Intermediate Hamiltonians for an ion with a frozen exponential core

In the continuum in three dimensions, H = −½∇² + V(r) in atomic units, with V(r) = −6/r − 2(1/r + 1)e^(−2r). Bound the lowest level E with ℓ = 2 and with ℓ = 3, by splitting off a solvable Coulomb Hamiltonian H₀ and projecting the rest on N functions. Errors, in brackets, are relative to the binding energy.

Bounds are rounded outwards (lower ones down, upper ones up), and the Sturmians' κ and Z in the safe direction. Errors come from the printed numbers.

Write H = H₀ + W with W > 0. By Cauchy–Schwarz, W ≥ Σ|i⟩(B⁻¹)ᵢⱼ⟨j| for any N functions, where Bᵢⱼ = ⟨i|1/W|j⟩. Bazley takes H₀'s lowest eigenstates, so the levels are bounded below by those of an N×N matrix, but capped at the first level of H₀ that is left out. Ritz's upper bound uses ⟨i|W|j⟩ in place of B⁻¹. Integrals and eigenvalues are enclosed in interval arithmetic, and errors are measured from the middle of a validated node count's interval. The tables give that matrix's lowest eigenvalue, the cap, and the resulting bounds.

For ℓ = 2, −2.29543672 < E < −2.29543671, and the next level is between −1.22490 and −1.22489. The base potential −8/r leaves W = 2/r + (−2/r − 2)e^(−2r). H₀'s levels begin −32/9, −2 and −1.28, and its first two reduced radial functions are r³e^(−8r/3) and (1 − 2r/3)r³e^(−2r). In the first, ⟨1/W⟩ ≈ 0.804253, whose inverse 1.24339 replaces ⟨W⟩ = 25323184/19487171 ≈ 1.29948. For N = 2, with normalized functions, B ≈ [[0.8042530, −0.1633507], [−0.1633507, 1.365947]] and B⁻¹ ≈ [[1.27434, 0.152396], [0.152396, 0.750318]].
N | matrix's lowest | cap | lower | Ritz | lower, next level
1 | −2.3122 | −2 | −2.313 (0.77%) | −2.256 (1.7%) | −2.00 (63%)
2 | −2.30326 | −1.28 | −2.3033 (0.34%) | −2.2905 (0.22%) | −1.280 (4.5%)
3 | −2.30091 | −8/9 | −2.3010 (0.24%) | −2.2929 (0.11%) | −1.2322 (0.60%)
4 | −2.29994 | −32/49 | −2.3000 (0.20%) | −2.2937 (0.076%) | −1.2307 (0.47%)
6 | −2.29913 | −32/81 | −2.2992 (0.16%) | −2.2942 (0.054%) | −1.2294 (0.37%)

The deeper base −19/r, tuned for N = 6, has the levels −361/18, −361/32 and −7.22. In its lowest state, ⟨1/W⟩ ≈ 0.0459098, whose inverse 21.7818 replaces ⟨W⟩ ≈ 24.9758. For N = 2, with normalized functions, B ≈ [[0.0459098, −0.0137406], [−0.0137406, 0.0878747]] and B⁻¹ ≈ [[22.8513, 3.57316], [3.57316, 11.9386]].
N | matrix's lowest | cap | lower | Ritz | lower, next level
1 | 1.726 | −361/32 | −11.29 (392%) | 4.93 (315%) | −11.3 (823%)
2 | −2.003 | −7.22 | −7.22 (215%) | −1.85 (19%) | −7.22 (489%)
3 | −2.28640 | −361/72 | −5.02 (119%) | −2.274 (0.93%) | −5.02 (310%)
4 | −2.296195 | −361/98 | −3.69 (61%) | −2.2943 (0.050%) | −3.69 (201%)
6 | −2.296221 | −361/162 | −2.29623 (0.035%) | −2.2943 (0.050%) | −2.23 (82%)
The cap sets the lower bound on E at N = 1, 2, 3 and 4.

Bound Coulomb states are not complete, but the Sturmians Sₙ, which are r³ e^(−κr) times Laguerre polynomials orthonormal in the weight 1/r, are. With a base −Z/r, they make H₀ + ½κ² diagonal, with entries κ(n + 3) − Z for n = 0, 1, …. Projecting W on Sₙ/r then proves E ≥ −½κ² if that diagonal plus B⁻¹ is positive, and no omitted entry is negative. Any Z ≥ 8 keeps W positive, and Z is taken about as large as the omitted entries allow. The Ritz column uses its own κ, at which −½κ² is its result. For N = 1, κ = 2.146 and Z = 8.58 give the entries −2.142 and 0.004, and B⁻¹ ≈ 2.14222 lifts the first to 0.00022. For N = 2, κ = 2.14287 and Z = 10.7 give the entries −4.27139, −2.12852 and 0.01435. Then B ≈ [[0.23325464, 0.014264762], [0.014264762, 0.23322488]], and the sum [[0.0318663, −0.263201], [−0.263201, 2.17529]] has determinant 0.000044.
N | κ | Z | lower | Sturmian Ritz | time
1 | 2.146 | 8.58 | −2.3027 (0.32%) | −2.266 (1.3%) | 50 ms
2 | 2.14287 | 10.7 | −2.29595 (0.022%) | −2.2904 (0.22%) | 0.1 s
3 | 2.142656 | 12.8 | −2.295488 (0.0022%) | −2.29466 (0.034%) | 0.3 s
4 | 2.1426347 | 14.9 | −2.2954418 (0.00022%) | −2.29532 (0.0051%) | 0.4 s
From below, two Sturmians beat the best result with six bound states.

For ℓ = 3, −1.16261549 < E < −1.16261548, and the next level is between −0.74005 and −0.74004. With the base −8/r, H₀'s levels begin −2, −1.28 and −8/9, and its first two reduced radial functions are r⁴e^(−2r) and (1 − 2r/5)r⁴e^(−8r/5). In the first, ⟨1/W⟩ ≈ 1.1841334, whose inverse 0.844499 replaces ⟨W⟩ = 17891/19683 ≈ 0.908957. For N = 2, with normalized functions, B ≈ [[1.184133, −0.3032077], [−0.3032077, 1.992320]] and B⁻¹ ≈ [[0.878744, 0.133734], [0.133734, 0.522280]].
N | matrix's lowest | cap | lower | Ritz | lower, next level
1 | −1.15550 | −1.28 | −1.28 (10%) | −1.091 (6.2%) | −1.280 (73%)
2 | −1.16515 | −8/9 | −1.1652 (0.22%) | −1.1594 (0.28%) | −0.889 (20%)
3 | −1.16456 | −32/49 | −1.1646 (0.17%) | −1.1610 (0.14%) | −0.7422 (0.29%)
4 | −1.16423 | −0.5 | −1.1643 (0.14%) | −1.1615 (0.096%) | −0.7420 (0.26%)
6 | −1.16392 | −0.32 | −1.1640 (0.12%) | −1.16192 (0.060%) | −0.7417 (0.22%)
The cap sets the lower bound on E at N = 1.

The deeper base −15/r, tuned for N = 6, has the levels −225/32, −4.5 and −25/8. In its lowest state, ⟨1/W⟩ ≈ 0.1394057, whose inverse 7.17331 replaces ⟨W⟩ ≈ 7.91628. For N = 2, with normalized functions, B ≈ [[0.1394057, −0.03799234], [−0.03799234, 0.2363227]] and B⁻¹ ≈ [[7.50200, 1.20606], [1.20606, 4.42539]].
N | matrix's lowest | cap | lower | Ritz | lower, next level
1 | 0.142 | −4.5 | −4.50 (287%) | 0.89 (177%) | −4.50 (508%)
2 | −1.038 | −25/8 | −3.13 (169%) | −0.97 (17%) | −3.13 (323%)
3 | −1.15747 | −225/98 | −2.30 (98%) | −1.1528 (0.84%) | −2.30 (211%)
4 | −1.1626433 | −225/128 | −1.76 (51%) | −1.16251 (0.0091%) | −1.76 (138%)
6 | −1.1626592 | −9/8 | −1.162660 (0.0038%) | −1.162545 (0.0061%) | −1.125 (52%)
The cap sets the lower bound on E at N = 1, 2, 3 and 4.

With Sturmians, the entries are κ(n + 4) − Z. For N = 1, κ = 1.6 and Z = 8 give the entries −1.6 and 0, and B⁻¹ ≈ 1.88420 lifts the first to 0.28. For N = 2, κ = 1.52504 and Z = 9.1 give the entries −2.99984, −1.4748 and 0.05024. Then B ≈ [[0.3330095, 0.01076186], [0.01076186, 0.3379315]], and the sum [[0.00617105, −0.0957303], [−0.0957303, 1.48743]] has determinant 0.000015.
N | κ | Z | lower | Sturmian Ritz | time
1 | 1.6 | 8 | −1.28 (10%) | −1.1593 (0.29%) | 60 ms
2 | 1.52504 | 9.1 | −1.16288 (0.023%) | −1.1615 (0.096%) | 0.1 s
3 | 1.5249 | 10.6 | −1.162661 (0.0039%) | −1.16230 (0.027%) | 0.2 s
4 | 1.5248761 | 12.1 | −1.1626236 (0.00070%) | −1.162534 (0.0070%) | 0.3 s
From below, four Sturmians beat the best result with six bound states.